A Delsarte–Yudin test of the matrices of AGL(1, 4) with all antipodes as a ground state of 1/(r² + 1)² on S⁸

N = 24 classical particles lie on the unit sphere in ℝ⁹, and r is the chord between two. The energy E sums 1/(r² + 1)² over all 276 pairs, and E₀ is its minimum. The candidate is the maps z ↦ az + b of GF(4), a ≠ 0, as orthogonal 3×3 matrices on the vectors of zero sum, scaled to unit Frobenius norm, together with their negatives.

Bounds are rounded outwards (lower ones down, upper ones up). Unlike other decimals, differences from a bound (also as percentages) use its printed value, and shares of the slack are rounded so that they add up.

If g⁻¹g′ fixes j points, the inner product of g and g′ is (j − 1)/3. Besides the identity, the group has 3 elements with j = 0, 8 elements with j = 1. The negatives repeat each count with the opposite sign.

With t = x·y = 1 − r²/2, a pair has f(t) = 1/(3 − 2t)². The zonal polynomials of S⁸ are P₁ = t, P₂ = (9t² − 1)/8, P₃ = (11t³ − 3t)/8, P₄ = (143t⁴ − 66t² + 3)/80, … Decimals are calculated from unrounded values, and then rounded.
t | partners n | f | P₂ | P₃ | P₄
−1 | 1 | 1/25 | 1 | −1 | 1
−1/3 | 3 | 9/121 | 0 | 2/27 | −13/405
0 | 16 | 1/9 | −1/8 | 0 | 3/80
1/3 | 3 | 9/49 | 0 | −2/27 | −13/405
So E/N = ½ Σ n f = 3457711/2668050. The candidate's structure factors S_k = 1 + Σ n P_k are S₁ = 0, S₂ = 0, S₃ = 0, S₄ = 65/27, so it's a 3-design. Any configuration's S_k are sums of squares, and for h = Σ c_k P_k,
2E/N = 24c₀ − h(1) + Σ n (f − h) + Σ_(k≥1) c_k S_k.
A bound needs h ≤ f and c₁, c₂, … ≥ 0.

Interpolating f at its own −1, −1/3, −1/3, 0, 0, 1/3, 1/3 gives Newton coefficients 1/25, 156/3025, 1476/33275, 1424/33275, 3728/99825, 68032/1630475, 0.0440916, and h = 0.131576 + 0.194407 P₁ + 0.188233 P₂ + 0.143976 P₃ + 0.0870433 P₄ + 0.0412366 P₅ + 0.0127686 P₆. It proves E₀/N ≥ 1.1792, and misses the candidate by (c₄S₄ + c₆S₆)/2 ≈ 0.117.

In an ideal 3-design, the 23 partners would have Σt = −1, Σt² = 5/3, Σt³ = −1. Gauss quadrature puts them at the roots of 21t² + 12t − 1, that is at −0.6452, 0.0738, with weights 3.75, 19.25. Let h touch f nearby. The divided differences of f at −5/8, −5/8, 1/10, 1/10 are
order 0: 16/289, 16/289, 25/196, 25/196
order 1: 256/4913, 1410/14161, 125/686
order 2: 15760/240737, 11300/99127
order 3: 0.0669373
Newton's products expand as
t + 5/8 = 5/8 + P₁
(t + 5/8)² = 289/576 + (5/4) P₁ + (8/9) P₂
(t + 5/8)²(t − 1/10) = 511/5760 + (379/704) P₁ + (46/45) P₂ + (8/11) P₃
So h = 0.126715 + 0.169975 P₁ + (112960/892143) P₂ + 0.0486817 P₃. The slack f − h = (800/1685159)(t + 5/8)²(t − 1/10)²(271 − 141t)/(3/2 − t)² is nonnegative on [−1, 1). Hence E₀/N ≥ (24c₀ − h(1))/2 ≈ (24 × 0.126715 − 0.471988)/2, and
1.2845 ≤ E₀/N ≤ 1.2960.

These bounds differ by 0.0115, which is 5.2% of the 0.222 saved over random positions. Of the slack, 23.4% comes from t = −1, 9.4% from t = −1/3, 15.7% from t = 0 and 51.5% from t = 1/3. The candidate is not a ground state: numerical descent reaches a verified E/N ≤ 1.2912, which is below the candidate's E/N by 0.00477, or 41% of the gap. So 1.2845 ≤ E₀/N ≤ 1.2912.

Lower degrees give 1.206 (degree 1, contacts at −0.043) and 1.268 (degree 2, contacts at −1, 0.03).